Bounds on the strength of the ¹A₁ → ¹B₂ line of aniline

Aniline, C₆H₇N, is the planar ring C(NH₂)–CH–CH–CH–CH–CH, numbered 1 to 6 in that order, with N7 on C1. The ring atoms lie on a circle in the yz plane, with z pointing from its centre to C1 and numbers increasing from +z towards +y, and outside bonds are radial (120° angles within substituents). Its bonds, and their symmetric copies, are C1–C2 = 1.41, C2–C3 = 1.39, C3–C4 = 1.40, C1–N7 = 1.38, N–H = 1.01 and C–H = 1.09 Å. Ĥ is the Coulomb Hamiltonian of 8 π electrons (42 more are frozen) in 7 orbitals: π₁² π₂² π₃² π₄² of Hartree–Fock (RHF) in cc-pVDZ, and the 3 virtual π combinations closest to the STO-3G space. Its rounded integrals define a finite-basis problem, not the continuum one. Energies are in mEh, with totals counted from E(RHF) = −285.754 Eh. The Fock levels are π₁ −527 (30% on N7), π₂ −437 (40% on N7), π₃ −332 (27% each on C2 and C6), π₄ −277 (29% on C4), π₅ 250 (27% each on C3 and C5), π₆ 265 (36% on C1) and π₇ 479 (19% on C1). Percentages are uncertified weights of orbitals on atoms and, below, of vectors in excitations i → a of the RHF determinant (only the largest are listed). The active orbitals are then relaxed to minimize the mean energy of the two states below (CASSCF), and keep their names.

ψ₀ is the lowest of 260 ¹A₁ states and ψ₁ the lowest of 230 ¹B₂ states (in C₂v), ω above it. Bound T = |⟨ψ₁|Σy|ψ₀⟩|, with the sum over electrons, in bohr, and this component's oscillator strength f = ⅔ωT² (ω in Eh), given sharp floors under the next level of each symmetry. The trial pairs φ₀, φ₁ start from the determinant with RHF's occupations and its best combination of single excitations (rank 0/1), and are improved by the Ritz method in their Krylov spaces. Bounds are rounded outwards. Widths are taken from the printed bounds; other table entries, intermediate steps and diagnostics use unrounded values.

As an exception, the bounds on f come from the printed ones on T and ω. The sines s₀ and s₁ and the margin e are rounded up, and the percentage after “at least” down.

ψ₁ is 54% π₄ → π₅ and 25% π₃ → π₆. The second levels, rounded down and proved by untimed Cholesky factorizations, are β = 208 for ¹A₁ (58% π₄ → π₆) and 220 for ¹B₂ (27% π₂ → π₅). Filling the highest eigenvalues of y in these orbitals, 2.39, 2.35, 0 and 0, with 8 electrons gives ‖Σy‖ ≤ 9.5.

A trial state with mean energy E and spread σ is within an angle tan θ ≤ σ/(β − E) of its target; call the resulting sines s₀ and s₁. Let t = |⟨φ₁|Σy|φ₀⟩|, and let Δ_j = √(‖Σy φ_j‖² − t²) be the size of whatever else the operator makes of φ_j. Splitting each ψ along and across its φ, Cauchy–Schwarz puts T within e = s₁Δ₀ + s₀Δ₁ + s₀s₁‖Σy‖ of t cos θ₀ cos θ₁.

At Krylov 6, tan θ₀ ≤ 7.981/(208 + 67.57) and tan θ₁ ≤ 13.29/(220 − 107.91), so s₀ = 0.0290 and s₁ = 0.118. There t = 0.4956, Δ₀ = 2.13 (58% π₃ → π₆ and 22% π₄ → π₅) and Δ₁ = 1.98 (25% π₄ → π₇ and 23% π₄² → π₅²). So e = 0.118×2.13 + 0.0290×1.98 + 0.0290×0.118×9.5 ≈ 0.34, and T lies between 0.9926×0.4956 − e and 0.4956 + e, in [0.15, 0.84]. Temple's corrections σ²/(β − E) are 0.231 and 1.57, which put ω in [173.9, 175.8] about E₁ − E₀ = 175.48.
trial pair | dimensions | ms | t | Δ₀ | Δ₁ | s₀ | s₁ | T | ω | f
rank 0/1 | 1/5 | 0.4 | 0.7344 | 2.70 | 2.83 | no bound, as E > β | – | – | – | –
Krylov 2 | 2/2 | 0.7 | 0.6282 | 2.29 | 2.15 | 0.339 | 0.802 | [0, 5.8] | [14, 217] | [0, 4.9]
Krylov 4 | 4/4 | 1 | 0.5379 | 2.12 | 1.97 | 0.102 | 0.272 | [0, 1.6] | [167, 179] | [0, 0.31]
Krylov 6 | 6/6 | 2 | 0.4956 | 2.13 | 1.98 | 0.0290 | 0.118 | [0.15, 0.84] | [173.9, 175.8] | [0.002, 0.083]
Krylov 8 | 8/8 | 2 | 0.4605 | 2.14 | 1.96 | 0.0129 | 0.0720 | [0.27, 0.65] | [174.70, 175.35] | [0.008, 0.050]
Krylov 12 | 12/12 | 3 | 0.4302 | 2.14 | 1.95 | 0.000961 | 0.0113 | [0.404, 0.457] | [175.199, 175.214] | [0.0190, 0.0244]
Krylov 16 | 16/16 | 4 | 0.4279 | 2.15 | 1.95 | 8.12×10⁻⁵ | 0.00375 | [0.419, 0.437] | [175.208, 175.211] | [0.0205, 0.0224]
Krylov 24 | 24/24 | 6 | 0.4282 | 2.15 | 1.95 | 4.20×10⁻⁷ | 5.35×10⁻⁵ | [0.42810, 0.42834] | [175.209, 175.210] | [0.021406, 0.021432]

At Krylov 16, 98% of e comes from the upper state's angle alone; the upper state is 112 below its β, and the lower one 276. At Krylov 24, where one trial state is all but exact, T's interval, of first order in the errors, is 0.056% of its middle wide, while ω's, of second order, is 0.00057%. This space has no diffuse or outer correlating orbitals, so the real line can lie far from the model's. The starting pair gives f = 0.0809, at least 277% too high.